Raising a lower bound a few pairs of Majorana operators at a time: one Be–Be σ bond and two empty orbitals of Be₂²⁺ at 3.45 Å

Be₂²⁺, with its nuclei 3.45 Å apart along z. We keep 2 electrons in 4 localized RHF/cc-pVTZ orbitals, and freeze the other 4. Filled in the mean field: 1 = σ(Be1–Be2). Empty: 2 = σ*(Be1–Be2), 3 = sp(Be1), 4 = sp(Be2).

Let a_p and b_p remove an up and a down electron from orbital p, and E_pq = a_p†a_q + b_p†b_q. Then H = Σ h_pq E_pq + ½ Σ (pq|rs) (E_pq E_rs − δ_qr E_ps) is defined by these rounded integrals, with h_pq = h_qp and (pq|rs) = (qp|rs) = (rs|pq). Any others are set to zero. That can drop small repulsion integrals. With that and the rounding, this H is only a model of the active space. Energies are in millihartree.
h11 = −1026, h22 = −942, h33 = −801, h44 = −801, h13 = 28, h14 = 28, h23 = −25, h24 = 25, h34 = −25
(11|11) = 299, (11|22) = 303, (11|33) = 243, (11|44) = 243, (22|22) = 314, (22|33) = 244, (22|44) = 244, (33|33) = 400, (33|44) = 124, (44|44) = 400
(12|12) = 104, (13|13) = 31, (14|14) = 31, (23|23) = 19, (24|24) = 19
(11|13) = −28, (11|14) = −28, (11|23) = −24, (11|24) = 24, (22|13) = −27, (22|14) = −27, (22|23) = −25, (22|24) = 25, (33|12) = 87, (33|13) = 32, (33|14) = −20, (33|24) = 12, (44|12) = −87, (44|13) = −20, (44|14) = 32, (44|23) = −12
(13|23) = 23, (14|24) = −23

Number the spin orbitals so that c_p = a_p and c_(p+4) = b_p. Take the Majorana operators x_j = c_j† + c_j and w_j = c_j† − c_j, the second without its usual factor of i, to keep everything real. They all anticommute, and x_j† = x_j, w_j† = −w_j, x_j² = 1 and w_j² = −1. The occupation of spin orbital j is (1 − x_j w_j)/2. Then H is the average of this sum and its image under the exchange of up and down, j ↔ j + 4:
−1917.75 + 170.5 x1w1 + 17 x1w3 + 17 x1w4 − 17 w1x3 − 17 w1x4 + 65 x2w2 + 73.5 x2w3 − 73.5 x2w4 − 73.5 w2x3 + 73.5 w2x4 + 15 x3w3 + 25 x3w4 − 25 w3x4 + 15 x4w4 + 99.5 x1w1x2w2 − 12 x1w1x2w3 + 12 x1w1x2w4 + 12 x1w1w2x3 − 12 x1w1w2x4 + 106 x1w1x3w3 + 106 x1w1x4w4 + 74.75 x1w1x5w5 − 14 x1w3x5w5 − 14 x1w4x5w5 + 14 w1x3x5w5 + 14 w1x4x5w5 + 151.5 x1w1x6w6 − 12 x1w1x6w7 + 12 x1w1x6w8 + 12 x1w1w6x7 − 12 x1w1w6x8 + 121.5 x1w1x7w7 + 121.5 x1w1x8w8 − 13.5 x1x2w2w3 − 13.5 x1x2w2w4 + 32 x1w2x3w3 − 32 x1w2x4w4 + 26 x1w2x5w6 − 52 x1w2w5x6 + 43.5 x1w2x7w7 − 43.5 x1w2x8w8 − 10 x1x3w3w4 − 10 x1w3x4w4 + 7.75 x1w3x5w7 − 15.5 x1w3w5x7 − 13.5 x1w3x6w6 + 11.5 x1w3x6w7 − 11.5 x1w3w6x7 + 16 x1w3x7w7 − 10 x1w3x8w8 + 7.75 x1w4x5w8 − 15.5 x1w4w5x8 − 13.5 x1w4x6w6 − 11.5 x1w4x6w8 + 11.5 x1w4w6x8 − 10 x1w4x7w7 + 16 x1w4x8w8 + 13.5 w1x2w2x3 + 13.5 w1x2w2x4 − 32 w1x2x3w3 + 32 w1x2x4w4 + 26 w1x2w5x6 − 43.5 w1x2x7w7 + 43.5 w1x2x8w8 + 10 w1x3w3x4 + 10 w1x3x4w4 + 7.75 w1x3w5x7 + 13.5 w1x3x6w6 − 11.5 w1x3x6w7 + 11.5 w1x3w6x7 − 16 w1x3x7w7 + 10 w1x3x8w8 + 7.75 w1x4w5x8 + 13.5 w1x4x6w6 + 11.5 w1x4x6w8 − 11.5 w1x4w6x8 + 10 w1x4x7w7 − 16 w1x4x8w8 + 112.5 x2w2x3w3 + 112.5 x2w2x4w4 + 78.5 x2w2x6w6 − 12.5 x2w3x6w6 + 12.5 x2w4x6w6 + 12.5 w2x3x6w6 − 12.5 w2x4x6w6 + 122 x2w2x7w7 + 122 x2w2x8w8 + 6 x2x3w3w4 − 6 x2w3x4w4 + 4.75 x2w3x6w7 − 9.5 x2w3w6x7 − 6 x2w3x8w8 + 4.75 x2w4x6w8 − 9.5 x2w4w6x8 + 6 x2w4x7w7 − 6 w2x3w3x4 + 6 w2x3x4w4 + 4.75 w2x3w6x7 + 6 w2x3x8w8 + 4.75 w2x4w6x8 − 6 w2x4x7w7 + 62 x3w3x4w4 + 100 x3w3x7w7 + 62 x3w3x8w8 + 100 x4w4x8w8

E₀ is the lowest energy of this finite-basis H for N↑ = 1 up and N↓ = 1 down electrons. ⟨H⟩ is linear in the moments, the expectation values of products of Majorana operators. As H is real, we can take the state to be real. Then products that are minus their own adjoint have moment zero, and so do those that change N↑ by an odd number. We also average the state over the exchange, so that images have the same moment. Minimizing ⟨H⟩ over all values of the moments that meet a chosen set of necessary conditions is a semidefinite program, and gives a lower bound (the moment or sum-of-squares hierarchy, or bootstrap).

The conditions that we impose are:
- Box bounds: every moment is within ±1.
- The square O†O has ⟨O†O⟩ ≥ 0 for every real combination O of the operators in a chosen basis, so that their moment matrix ⟨A†B⟩ is positive semidefinite. The basis can hold 1 and any product of two Majorana operators. The matrix has two blocks: mixed, for those that change N↑ by one, and same-spin, for the others. A moment enters the program when it first appears in H or in a condition, so a larger basis can bring new unknowns. So we test a candidate on the known part of its matrix, leaving out the operators whose products with it are new moments.
- Sum rules: ⟨(2N↑ − 2)P⟩ = ⟨(2N↓ − 2)P⟩ = 0 for every operator P that the basis can hold, where 2N↑ = 4 − x1w1 − x2w2 − x3w3 − x4w4 and 2N↓ = 4 − x5w5 − x6w6 − x7w7 − x8w8.

This H is small enough to diagonalize, so we do that first. To make a trial state, we take the main kets of the exact lowest state, and optimize and round their amplitudes. This trial state, which we don't normalize, gives an upper bound. Its kets give the occupations of the spin orbitals, whose creators stand in that order.
ψ = 50|10001000⟩ − 25|01000100⟩ − 5|00100100⟩ + 5|00010100⟩ − 5|01000010⟩ + 5|01000001⟩ + 3|00101000⟩ + 3|00011000⟩ + 3|10000010⟩ − 3|00100010⟩ + 3|10000001⟩ − 3|00010001⟩
Its energy is U ≈ −1808.818, and its correlation energy, counted from its first ket, is 56. By the gap we mean U minus the lower bound, and by a gain or loss a rise or fall of the lower bound. We also use E₀ to judge our progress and decide when to stop.

We start with these operators in the basis:
Block same-spin: 1
The bound is then −2969.

At each step we look for single operators or small groups that would rule out the current minimizer, and shortlist them, mainly by cheap estimates that use ψ. We try each candidate by solving again, and keep the one that raises the bound most per operator. Those that we show or work through are picked afterwards: the winner, and a sample that favours large gains and violations. Choices are made before rounding, and ties or very near ties are broken arbitrarily. Gains, losses and computed bounds follow from the rounded gaps, so a very small gain or loss shows as zero. Moments, matrix entries, weights and other diagnostics are each rounded from unrounded values, so they can disagree in the last digits, or show as zero when small. Numbers are computed in floating point unless they are called proved. Proved bounds are rounded outwards, and the windows between them come from the printed numbers, as do percentages. By the minimizer we mean the optimal moments, taken near their analytic centre if they aren't unique.

The dual solution is a certificate: it writes ⟨H⟩ as the bound plus nonnegative terms, such as weighted squares. A term's slack is its value in ψ, so the slacks add up to the gap and show where the bound, or ψ, falls short. In a tight certificate, an operator's square can therefore have a large weight only if the operator nearly annihilates ψ. A certificate's split into squares isn't unique, so squares that we quote in different places can come from different splits.

Step 1. The gap is 1160. We try 26 candidates, and show 7.
Terms with most slack, taking at most one from each block: 43(1 + ⟨x1w1x5w5⟩) has 85; 44(1 + ⟨x1w2x7w7⟩) has 43.
The off-diagonal moments that lower the minimizer's energy most, relative to ψ, are ⟨x2w3⟩ = −1 (−0.09 in ψ; coefficient 73.5 in ⟨H⟩, counting every term with this moment), ⟨x2w4⟩ = 1 (0.09 in ψ; coefficient −73.5 in ⟨H⟩), ⟨w2x3⟩ = 1 (0.09 in ψ; coefficient −73.5 in ⟨H⟩) and ⟨w2x4⟩ = −1 (−0.09 in ψ; coefficient 73.5 in ⟨H⟩).
Gains from some candidates: x1w3, w2x3 and w5x7 → 80; x1w3, w2x3 and x7w7 → 91; x1w4, w2x4 and x6w8 → 81; w1x3, x2w3 and x7w7 → 91; w1x3, x5w7 and w6x7 → 80; w1x4, w5x8 and x8w8 → 54; x3x7, w3x7 and w3w7 → 19.
A larger group can help where its members can't. So when progress is slow, we may also add many of a block's operators at once, and repeatedly drop those that the certificate needs least. Of the groups along the way that are small enough for one step (never over 14) and keep over 15% of the gain that the pruning starts with, we take the one that gains most per operator. Blocks that lack fewer than four operators are left out. A dash means that the operators added gain too little to be worth pruning, or that pruning left no such group. In blocks same-spin and mixed the pruning starts from only 40 of the missing operators.
block | missing operators | gain from all | group left by pruning | its gain | per operator
same-spin | 56 | 1141 | x1w1, x1w2, w1x2, w1x3, w1x4, x2w2, x4w4, x5w5, x6w6, x6w8, w6x7, x8w8 | 661 | 55
mixed | 64 | 994 | x1x7, x1x8, w1x5, w1x7, w1w7, w1w8, x2w6, x2x7, x2x8, w2w7, w2w8, x3w7 | 390 | 33
We keep x1w1, x1w2, w1x2, w1x3, w1x4, x2w2, x4w4, x5w5, x6w6, x6w8, w6x7 and x8w8.

In tables, O combines the new operators, and perhaps some already in the basis, so that its square has a negative average at the minimizer.

Steps 2 to 11, showing only what we keep:
step | gap | add | O | ⟨O†O⟩ | in ψ | gain
2 | 499 | x5w6 | x5w6 + 0.9 x1w2 + 0.9 x6w8 | −2.0 | 1.3 | 64
3 | 435 | x6w7 | x6w7 − 0.9 x2w2 + 0.9 x4w4 | −2.3 | 1.4 | 52
4 | 383 | w6x8 | w6x8 − 0.9 x2w2 + 0.9 x4w4 | −2.3 | 1.5 | 58
5 | 325 | x1w3 | x1w3 − x5w5 − x6w6 | −2.7 | 1.1 | 49
6 | 275.9 | x1w4 | x1w4 − 0.9 x5w5 − 0.9 x6w6 | −2.1 | 1.1 | 50.0
7 | 225.9 | x5w7 | x5w7 + 0.9 x1w3 − 0.7 x1w1 − 0.7 w6x7 | −1.2 | 2.6 | 20.9
8 | 205.0 | x5w8 | x5w8 − 0.7 w1x4 + 0.6 x1w4 − 0.6 x5w5 − 0.5 x6w7 | −1.6 | 2.5 | 20.2
9 | 184.8 | w1w3 | w1x3 − 0.9 w1w3 − 0.6 w1x4 + 0.6 w6x7 + 0.6 w6x8 | −0.82 | 1.1 | 17.1
10 | 167.7 | w1w4 | w1x4 − 0.7 w1w4 + 0.5 x5w5 − 0.4 x5w8 | −0.43 | 0.37 | 18.8
11 | 148.9 | w1w2 | x5w6 + 0.7 x1w2 − 0.6 w1x2 + 0.6 w1w2 − 0.2 w6x7 | −0.25 | 0.17 | 22.3

Step 12. The gap is 126.6. We try 29 candidates, and show 6.
Terms with most slack: the square of x8w8 + 0.86 x4w4 + 0.5 x5w5 − 1.86 + … with weight 60 has 23; 10(1 − ⟨x2w3w6x7⟩) has 10; 10(1 − ⟨x2w4w6x8⟩) has 10.
Off the diagonal, the energy is lowered most by ⟨x2w3⟩ = −0.27 (−0.09 in ψ; coefficient 73.5 in ⟨H⟩), ⟨x2w4⟩ = 0.27 (0.09 in ψ; coefficient −73.5 in ⟨H⟩) and ⟨w2x3⟩ = 0.27 (0.09 in ψ; coefficient −73.5 in ⟨H⟩).
add | O | ⟨O†O⟩ | in ψ | gain
x2w3 | x2w3 + 0.7 x6w7 − 0.7 w6x7 | −1.0 | 1.6 | 12.9
w2x3 | w2x3 − 0.9 x6w7 + 0.8 w6x7 − 0.6 x1w3 | −2.2 | 2.2 | 14.3
w2x4 | w2x4 − 0.9 x6w8 + 0.8 w6x8 + 0.6 x1w4 | −2.2 | 2.2 | 14.3
x5x8 | x5w8 − 0.7 x5x8 + 0.5 w6x7 − 0.3 x1w1 | −0.31 | 0.38 | 3.9
w5x6 | w1x2 + w5x6 + 0.5 x1w3 + 0.5 x5w7 | −0.85 | 1.1 | 18.0
w2x6, x3w7, w3w7 | x3w7 + 0.8 w2x6 − 0.6 w3w7 | −0.60 | 0.93 | 4.0
We keep w5x6.

Step 13. The gap is 108.6. We try 30 candidates, and show 8.
(a) The minimizer has ⟨w2x3w6x7⟩ = −1 (0.06 in ψ; coefficient 4.75 in ⟨H⟩), ⟨x2w3w6x7⟩ = 1 (−0.06 in ψ; coefficient −9.5 in ⟨H⟩), ⟨x1w3w6x7⟩ = 0.59 (0.01 in ψ; coefficient −11.5 in ⟨H⟩), ⟨x1w2x3w3⟩ = 0.29, ⟨x1w3x6w7⟩ = −0.44 and ⟨x2w2x3w3⟩ = 0.25. For O = w2x3 + 0.9 w6x7 − 0.8 x6w7 − 0.6 x1w3,
⟨O†O⟩ = 2.81 + 1.8⟨w2x3w6x7⟩ − 1.6⟨x2w3w6x7⟩ − 1.2⟨x1w2x3w3⟩ − 1.44⟨x2w2x3w3⟩ − 1.08⟨x1w3w6x7⟩ + 0.96⟨x1w3x6w7⟩ = 2.81 (diagonal) − 5.17 (cross terms) = −2.36, against 2.2 in ψ.
Adding w2x3 would bring in the new moments ⟨w1w2x3x4⟩, ⟨x2w4w6x7⟩ and ⟨w2x4w6x7⟩, and constrain ⟨x2w3w6x7⟩ and ⟨w2x3w6x7⟩, whose box-bound terms have slack 10 + 5 = 15. It gains 13.8.
(b) The minimizer has ⟨x2w4w6x8⟩ = 1 (−0.06 in ψ; coefficient −9.5 in ⟨H⟩), ⟨w2x4w6x8⟩ = −1 (0.06 in ψ; coefficient 4.75 in ⟨H⟩) and ⟨x2w2x4w4⟩ = 0.25. For O = w2x4 − 0.8 x6w8 + 0.8 w6x8,
⟨O†O⟩ = 2.28 − 1.6⟨x2w4w6x8⟩ + 1.6⟨w2x4w6x8⟩ − 1.28⟨x2w2x4w4⟩ = 2.28 − 1.60 − 1.60 − 0.32 = −1.24, against 1.8 in ψ.
Adding w2x4 would bring in the new moments ⟨w1w2x3x4⟩, ⟨w2x4x6w7⟩ and ⟨w2x4w6x7⟩, and constrain ⟨x2w4w6x8⟩ and ⟨w2x4w6x8⟩, whose box-bound terms have slack 10 + 5 = 15. It gains 13.8.
Gains from other candidates: x2w3 → 13.4; x2w4 → 13.4; w2w3 → 2.2; x5x8 → 4.7; w6w8 → 3.1; x2x7, x2w7 and w3w6 → 4.8.
We keep w2x3. The new certificate has w2x3 in the square of x6w7 + 0.77 x1w3 − 0.7 w2x3 − 0.5 w6x7 + 0.92 + …, with weight 6.7, and its cross terms with w2x3 supply all of the coefficient 4.75 of ⟨w2x3w6x7⟩ in ⟨H⟩.

Step 14. The gap is 94.8. We try 29 candidates, and show 10.
(a) The minimizer has ⟨x2w4x6w8⟩ = −1 (0.06 in ψ; coefficient 4.75 in ⟨H⟩), ⟨x2w4w6x8⟩ = 1 (−0.06 in ψ; coefficient −9.5 in ⟨H⟩) and ⟨x2w2x4w4⟩ = 0.25. For O = x2w4 + 0.8 x6w8 − 0.8 w6x8,
⟨O†O⟩ = 2.28 + 1.6⟨x2w4x6w8⟩ − 1.6⟨x2w4w6x8⟩ − 1.28⟨x2w2x4w4⟩ = 2.28 − 1.60 − 1.60 − 0.32 = −1.24, against 1.8 in ψ.
Adding x2w4 would bring in the new moments ⟨w1x2x3w4⟩ and ⟨x2w4x6w7⟩, and constrain ⟨x2w4w6x8⟩ and ⟨x2w4x6w8⟩, whose box-bound terms have slack 10 + 5 = 15. It gains 13.0.
(b) The minimizer has ⟨x1w4x6w8⟩ = 0.50 (0.01 in ψ; coefficient −11.5 in ⟨H⟩), ⟨x2w4⟩ = 0.24, ⟨x4w4⟩ = 0.88 and ⟨x1w4x8w8⟩ = −0.36. For O = x6w8 − 0.9 x6x8 − 0.6 x1w4 − 0.4 x8w8,
⟨O†O⟩ = 2.33 − 1.8⟨x4w4⟩ − 1.2⟨x1w4x6w8⟩ − 0.72⟨x2w4⟩ + 0.48⟨x1w4x8w8⟩ = 2.33 − 1.58 − 0.60 − 0.17 − 0.17 = −0.19, against 0.46 in ψ.
Adding x6x8 would bring in the new moments ⟨w1w2x6x8⟩, ⟨w1w3x6x8⟩ and ⟨w1w4x6x8⟩. It gains 2.9.
Gains from other candidates: x1x3 → 8.0; x1x4 → 9.2; x2x3 → 3.6; x2w4 and w2x4 → 22.0; w2x4 → 13.4; w5x8 → 7.6; w6w7 → 2.2; x2x8, x4w6 and w4w6 → 4.8.
We keep w2x4.

Step 15. The gap is 81.4. We try 30 candidates, and show 6.
Off the diagonal, the energy is lowered most by ⟨x2w3⟩ = −0.23 (−0.09 in ψ; coefficient 73.5 in ⟨H⟩), ⟨x2w4⟩ = 0.23 (0.09 in ψ; coefficient −73.5 in ⟨H⟩), ⟨w2x3⟩ = 0.23 (0.09 in ψ; coefficient −73.5 in ⟨H⟩) and ⟨w2x4⟩ = −0.23 (−0.09 in ψ; coefficient 73.5 in ⟨H⟩).
The minimizer has ⟨x2w3x6w7⟩ = −1 (0.06 in ψ; coefficient 4.75 in ⟨H⟩), ⟨x2w3w6x7⟩ = 0.55 (−0.06 in ψ; coefficient −9.5 in ⟨H⟩), ⟨x1w3x6w7⟩ = −0.40, ⟨x1w3w6x7⟩ = 0.58 and ⟨x2w2x3w3⟩ = 0.28. For O = x2w3 + x6w7 − 0.8 w6x7 + 0.6 x1w3,
⟨O†O⟩ = 3 + 2⟨x2w3x6w7⟩ − 1.6⟨x2w3w6x7⟩ − 1.6⟨x2w2x3w3⟩ + 1.2⟨x1w3x6w7⟩ − 0.96⟨x1w3w6x7⟩ = 3.00 − 2.00 − 0.88 − 0.45 − 0.48 − 0.56 = −1.37, against 2.3 in ψ.
Adding x2w3 would bring in the new moments ⟨w1x2w3x4⟩ and ⟨x2w4x6w7⟩. It gains 8.6.
Other candidates:
add | O | ⟨O†O⟩ | in ψ | gain
x1x3 | x1w3 − 0.7 x1x3 − 0.6 w6x7 + 0.5 x6w7 | −0.42 | 0.38 | 7.5
x2w4 | x2w4 + x6w8 − 0.8 w6x8 − 0.6 x1w4 | −1.4 | 2.3 | 8.6
w5x7 | w1x3 − 0.7 w1w3 + 0.7 w5x7 | −0.67 | 0.50 | 7.4
w5x8 | w1x4 − 0.7 w1w4 + 0.7 w5x8 | −0.67 | 0.50 | 7.4
w1x7, w1w7, x3w5 | w1x7 − 0.7 w1w7 + 0.7 x3w5 | −0.67 | 0.50 | 4.1
We keep x2w3.

Step 16. The gap is 72.8. We try 30 candidates, and show 11.
Terms with most slack: the square of x4w4 + 0.92 x8w8 − 0.67 w1x4 − 1.69 + … with weight 26 has 20; 7.8(1 + ⟨w1x3w5x7⟩) has 7.
(a) The minimizer has ⟨w1x4w5x8⟩ = −1 (−0.09 in ψ; coefficient 7.75 in ⟨H⟩) and ⟨x4w4⟩ = 0.90. For O = x4x8 + 0.7 w1w5 − 0.7 x4w8,
⟨O†O⟩ = 1.98 + 1.4⟨w1x4w5x8⟩ − 1.4⟨x4w4⟩ = 1.98 − 1.40 − 1.26 = −0.68, against 0.50 in ψ.
Adding w1w5, x4x8 and x4w8 gains 4.2.
(b) The minimizer has ⟨x2w4x6w8⟩ = −1 (0.06 in ψ; coefficient 4.75 in ⟨H⟩), ⟨x2w4w6x8⟩ = 0.55 (−0.06 in ψ; coefficient −9.5 in ⟨H⟩), ⟨x1w4x6w8⟩ = 0.41, ⟨x1w4w6x8⟩ = −0.58 and ⟨x2w2x4w4⟩ = 0.27. For O = x2w4 + x6w8 − 0.8 w2x4 − 0.6 x5w8,
⟨O†O⟩ = 3 + 2⟨x2w4x6w8⟩ − 1.6⟨x2w2x4w4⟩ − 1.2⟨x1w4x6w8⟩ − 1.6⟨x2w4w6x8⟩ + 0.96⟨x1w4w6x8⟩ = 3.00 − 2.00 − 0.43 − 0.49 − 0.88 − 0.56 = −1.36, against 2.3 in ψ.
Adding x2w4 would bring in the new moment ⟨w1x2x3w4⟩. It gains 7.9.
Gains from other candidates: x1x2 → 5.0; x1x3 → 7.3; x2x3 → 4.2; x2x4 → 2.9; x3x4 → 0.9; x5x8 → 3.9; w5x7 → 7.1; w5x8 → 7.1; x6x7 → 3.1.
We keep x2w4.

If a square averages to −v at the minimizer, forcing it up to zero should raise the bound by about kv²/2, where k is its stiffness. A new operator often gains more than that, since it allows other squares too. One extra solve gives the stiffness of every square: 1/k = gᵀ(∇²Φ)⁻¹g, where g is the gradient of that average with respect to the independent moments, and Φ = −μ Σ log det is the interior-point solver's barrier, summed over the blocks and scalar inequalities, at the central path's point with μ = gap/200. These estimates can be a poor guide, so we leave them out at steps where box bounds account for much of the gap.

Step 17. The gap is 64.9. We try 30 candidates, and show 10.
(a) The minimizer has ⟨x1w4x5w7⟩ = −0.61 (0.01 in ψ; coefficient 0 in ⟨H⟩), ⟨x1w3w6x7⟩ = 0.61 (0.01 in ψ; coefficient −11.5 in ⟨H⟩), ⟨x3w3⟩ = 0.90 and ⟨x1w2x3w4⟩ = 0.03. For O = x1w3 − 0.7 x1x3 + 0.5 x5w8 − 0.5 w6x7,
⟨O†O⟩ = 1.99 − 1.4⟨x3w3⟩ + ⟨x1w4x5w7⟩ − ⟨x1w3w6x7⟩ − 0.5⟨x1w2x3w4⟩ = 1.99 − 1.26 − 0.61 − 0.61 − 0.02 = −0.51, against 0.62 in ψ.
Adding x1x3 would give the enlarged matrix the lowest eigenvalue −0.42, whose eigenvector's square has stiffness 27, which suggests a gain of 2.4. It gains 7.9.
(b) The minimizer has ⟨w1x4w5x8⟩ = −1 (−0.09 in ψ; coefficient 7.75 in ⟨H⟩) and ⟨x4w4⟩ = 0.90. For O = w1x4 − 0.7 w1w4 + 0.7 w5x8,
⟨O†O⟩ = 1.98 − 1.4⟨x4w4⟩ + 1.4⟨w1x4w5x8⟩ = 1.98 − 1.26 − 1.40 = −0.68, against 0.50 in ψ.
Adding w5x8 would bring in the new moment ⟨w1x4w5x7⟩, and give eigenvalue −0.48 and stiffness 140, so we expect 16. It gains 7.1.
Gains from other candidates: x1x4 → 7.9; x2x3 → 4.5; w3x4 → 0.0; x5x8 → 6.1; w5x7 → 7.1; w6w7 → 3.7; w7w8 → 0.5; w1w5, x3x7 and x3w7 → 4.2.
We keep x1x3. To see why x1x3 and x1w3 go together, note that x1x3|10001000⟩ = x1w3|10001000⟩. So this ket of ψ is annihilated by x1x3 − x1w3. Its square averages to 0.052 in ψ, against 1.0 for x1x3 alone. The new certificate has x1x3 in the square of x1x3 − 0.96 x1w3 + 0.52 x1w2 + 0.4 x5w6 + …, with weight 13, and its cross terms with x1x3 supply −14 of the coefficient −73.5 of ⟨w2x3⟩ in ⟨H⟩.

Step 18. The gap is 57.0. We try 30 candidates, and show 9.
(a) The minimizer has ⟨w1x3w5x7⟩ = −1 (−0.09 in ψ; coefficient 7.75 in ⟨H⟩) and ⟨x3w3⟩ = 0.88. For O = w1x7 + 0.8 x3w5 − 0.7 w1w7,
⟨O†O⟩ = 2.13 + 1.6⟨w1x3w5x7⟩ − 1.4⟨x3w3⟩ = 2.13 − 1.60 − 1.23 = −0.70, against 0.63 in ψ.
Adding w1x7, w1w7 and x3w5 would give eigenvalue −0.33 and stiffness 310, so we expect 17. They gain 3.9.
(b) The minimizer has ⟨w1x4w5x8⟩ = −1 (−0.09 in ψ; coefficient 7.75 in ⟨H⟩) and ⟨x4w4⟩ = 0.90. For O = w1x4 − 0.7 w1w4 + 0.7 w5x8,
⟨O†O⟩ = 1.98 − 1.4⟨x4w4⟩ + 1.4⟨w1x4w5x8⟩ = 1.98 − 1.26 − 1.40 = −0.68, against 0.50 in ψ.
Adding w5x8 would bring in the new moment ⟨w1x4w5x7⟩, and give eigenvalue −0.49 and stiffness 180, so we expect 22. It gains 7.5.
Gains from other candidates: x1x2 → 4.1; x1x4 → 9.2; x5x8 → 7.0; w5x7 → 7.9; w5w8 → 0.0; x6x8 → 2.7; w1w5, x4x8 and x4w8 → 4.1.
We keep x1x4. Note that x1x4|10001000⟩ = x1w4|10001000⟩. So this ket of ψ is annihilated by x1x4 − x1w4. Its square averages to 0.052 in ψ, against 1.0 for x1x4 alone. The new certificate has x1x4 in the square of x1x4 − 0.9 x1w4 − 0.55 x1w2 − 0.38 + …, with weight 19, and its cross terms with x1x4 supply 21 of the coefficient 73.5 of ⟨w2x4⟩ in ⟨H⟩.

Step 19. The gap is 47.8. We try 30 candidates, and show 8.
Terms with most slack: the square of x8w8 + 0.9 x4w4 + 0.5 x5w5 − 1.9 + … with weight 47 has 15; 7.8(1 + ⟨w1x3w5x7⟩) has 7.
(a) The minimizer has ⟨w1x3w5x7⟩ = −1 (−0.09 in ψ; coefficient 7.75 in ⟨H⟩) and ⟨x3w3⟩ = 0.88. For O = w1x3 + 0.8 w5x7 − 0.7 w1w3,
⟨O†O⟩ = 2.13 + 1.6⟨w1x3w5x7⟩ − 1.4⟨x3w3⟩ = 2.13 − 1.60 − 1.23 = −0.70, against 0.63 in ψ.
Adding w5x7 would bring in the new moment ⟨w1x4w5x7⟩. It gains 7.7.
(b) The minimizer has ⟨w1x4w5x8⟩ = −1 (−0.09 in ψ; coefficient 7.75 in ⟨H⟩) and ⟨x4w4⟩ = 0.88. For O = x4x8 + 0.8 w1w5 − 0.7 x4w8,
⟨O†O⟩ = 2.13 + 1.6⟨w1x4w5x8⟩ − 1.4⟨x4w4⟩ = 2.13 − 1.60 − 1.23 = −0.70, against 0.63 in ψ.
Adding w1w5, x4x8 and x4w8 gains 3.9.
Gains from other candidates: w2w4 → 2.1; x3x4 and w3w4 → 1.6; w5w6 → 0.3; w5x8 → 7.7; x6x7 → 0.9; w6w7 → 1.0.
We keep w5x7.

Step 20. The gap is 40.1. We try 29 candidates, and show 6.
Off the diagonal, the energy is lowered most by ⟨x2w4⟩ = 0.20 (0.09 in ψ; coefficient −73.5 in ⟨H⟩), ⟨w2x4⟩ = −0.20 (−0.09 in ψ; coefficient 73.5 in ⟨H⟩) and ⟨x2w3⟩ = −0.19 (−0.09 in ψ; coefficient 73.5 in ⟨H⟩).
add | lowest eigenvector of the enlarged matrix | eigenvalue −v | eigenvector's square in ψ | k | kv²/2 | gain
x2x4 | 0.6 x2w4 − 0.5 x2x4 − 0.4 w6x8 + 0.2 w2x4 + … | −0.32 | 0.42 | 2.3 | 0.1 | 2.1
w2w4 | 0.6 w2x4 − 0.5 w2w4 − 0.4 x6w8 + 0.2 x2w4 + … | −0.32 | 0.41 | 2.2 | 0.1 | 2.1
x5x8 | 0.5 x5w8 − 0.5 x5x8 + 0.3 w1x2 − 0.3 x2w4 + … | −0.0092 | 0.22 | 780 | <0.1 | 0.1
w5x8 | 0.7 w1x4 + 0.5 w5x8 − 0.4 w1w4 − 0.1 w5x6 + … | −0.43 | 0.28 | 220 | 20 | 7.7
w6w8 | 0.6 w6x8 − 0.5 w6w8 − 0.4 x2w4 + 0.2 x6w8 + … | −0.32 | 0.42 | 2.2 | 0.1 | 1.1
w1w5, x4x8, x4w8 | 0.7 x4x8 + 0.5 w1w5 − 0.5 x4w8 | −0.34 | 0.29 | 400 | 23 | 4.0
We keep w5x8.

Step 21. The gap is 32.4. We try 24 candidates, and show 10.
Terms with most slack: the square of x8w8 + 0.99 x4w4 + 0.5 x5w5 − 1.99 + … with weight 39 has 15.
add | eigenvector | −v | in ψ | k | kv²/2 | gain
x1x2 | 0.7 x1w2 − 0.5 x1x2 + 0.3 x5w6 − 0.2 x1x4 + … | −0.060 | 0.036 | 610 | 1.1 | 1.5
x2x3, w2w3, w2w4 | 0.4 x2w3 + 0.4 w2x3 − 0.4 w2x4 + 0.3 w2w4 + … | −0.47 | 0.48 | 0.90 | 0.1 | 7.2
x2x4 | 0.6 x2w4 − 0.5 x2x4 − 0.3 w6x8 + 0.2 w6x7 + … | −0.31 | 0.51 | 1.5 | 0.1 | 2.3
w2w3 | 0.6 w2x3 − 0.5 w2w3 − 0.3 x6w7 + 0.2 x6w8 + … | −0.30 | 0.54 | 1.3 | 0.1 | 2.3
w2w4 | 0.6 w2x4 − 0.5 w2w4 − 0.3 x6w8 + 0.2 x6w7 + … | −0.31 | 0.51 | 1.5 | 0.1 | 2.3
x3x4 | 0.3 w1x2 + 0.3 w5x6 + 0.3 w2x4 + 0.1 x3x4 + … | −0.010 | 0.33 | 520 | <0.1 | 0.3
x3x4, w3w4 | 0.4 w3w4 − 0.4 x3x4 + 0.3 x2w4 − 0.3 w2x4 + … | −0.085 | 0.24 | 250 | 0.9 | 1.7
x5x6 | 0.7 x5w6 + 0.6 x1w2 − 0.3 x5x6 + 0.2 x1w3 + … | −0.026 | 0.035 | 180 | 0.1 | 0.5
w6w8 | 0.6 w6x8 − 0.5 w6w8 − 0.3 x2w4 + 0.3 x2w3 + … | −0.31 | 0.52 | 1.5 | 0.1 | 0.9
w2x7, w2w7, x3x6 | 0.7 w2w7 − 0.6 w2x7 + 0.3 x3x6 | −0.029 | 0.18 | 7.0 | <0.1 | 0.0
We keep x2x3, w2w3 and w2w4.

Steps 22 and 23, showing only what we keep:
step | gap | add | O | ⟨O†O⟩ | in ψ | gain
22 | 25.22 | x2x4 | x2w4 − 0.8 x2x4 + 0.5 x6w8 − 0.3 x8w8 | −0.25 | 0.44 | 2.96
23 | 22.26 | x1x2 | x1w2 + 0.8 x5w6 − 0.6 x1x2 | −0.093 | 0.074 | 2.39

With 36 operators added, the bound is −1828.69 and the gap is 19.87. We stop here, after trying two more steps and undoing them, because they gain little per operator. The first one's best candidate, x3x4 and w3w4, would gain 0.42, which is only 0.21 per operator. Adding many operators at once and pruning them gives no better small group.

Gains from completing one block: same-spin → 0.43; mixed → 19.75.
Putting every allowed operator into the basis would leave a gap of 0.124.

A cheaper search takes the candidate with the highest score per operator at each step, without trying the others. Let −v be the lowest eigenvalue that the candidate's block would have at the minimizer, and s the average in ψ of that eigenvector's square. From the same start, each score picks up to 13 operators, and stops sooner if it finds no candidate that fits. These are its picks, and the gap after each:
By the violation v: x1w2, w1x3 and x2w3 → 1080; x7w7 → 1053; x4w4 → 966; x8w8 → 893; x1w1 → 787; w2x4 → 736; x5w5 → 725; x1w4 → 654; w1x2 → 561; w2x3 → 515; x2w4 → 490.
By the relative violation v/(v + s): x1w3 and x7w7 → 1120; x8w8 → 1110; x3w3 → 1065; x4w4 → 959; x5w6 → 829; w1x2 → 658; x5x6 → 626; w5x6 → 604; w5w6 → 603; w5x8 → 491; w5w8 → 464; w5x7 → 359.
By their product v²/(v + s): x1w3, x3w3 and x5w7 → 1106; w5x7 → 1082; x4w4 and x8w8 → 1024; x7w7 → 926; x5w6 → 770; w1x2 → 610; w5x8 → 517; x2w3 and w2x3 → 414; x5w5 → 402.
The search above, which also added many operators at once and pruned them, left 435 after 13 operators.

The sum-of-squares certificate for the conditions that we chose, rounded to rational numbers and verified in exact arithmetic, proves E₀ ≥ −1828.69. These are some of its main squares:
weight | operator | slack
416 | w1x2 − 0.98 w1w2 − 0.93 x1x2 + 0.92 x1w2 + … | 0.04
214 | x1w3 − x1x3 − 0.89 w1w3 + 0.89 w1x3 + … | 0.4
214 | x1w4 − x1x4 − 0.89 w1w4 + 0.89 w1x4 + … | 0.4
207 | w2w3 − w2x3 − 0.96 x2w3 + 0.96 x2x3 + … | 0.1
207 | w2w4 − w2x4 − 0.96 x2w4 + 0.96 x2x4 + … | 0.1
73 | x4w4 + 0.91 x8w8 − 0.6 x1w2 − 1.91 + … | 3.6
Note that w1x2|10001000⟩ = −x1w2|10001000⟩. So this ket of ψ is annihilated by w1x2 + x1w2. Its square averages to 0.10 in ψ, against 1.0 for w1x2 alone.
Note that x1w3|10001000⟩ = x1x3|10001000⟩. So this ket of ψ is annihilated by x1w3 − x1x3. Its square averages to 0.052 in ψ, against 1.0 for x1w3 alone.
Note that x1w4|10001000⟩ = x1x4|10001000⟩. So this ket of ψ is annihilated by x1w4 − x1x4. Its square averages to 0.052 in ψ, against 1.0 for x1w4 alone.

With the trial state, we have proved −1828.69 ≤ E₀ ≤ −1808.81, a window of 19.88, or 36% of ψ's correlation energy. Our earlier diagonalization gave E₀ ≈ −1808.94, so the lower bound is off by 19.75 and the upper by 0.13.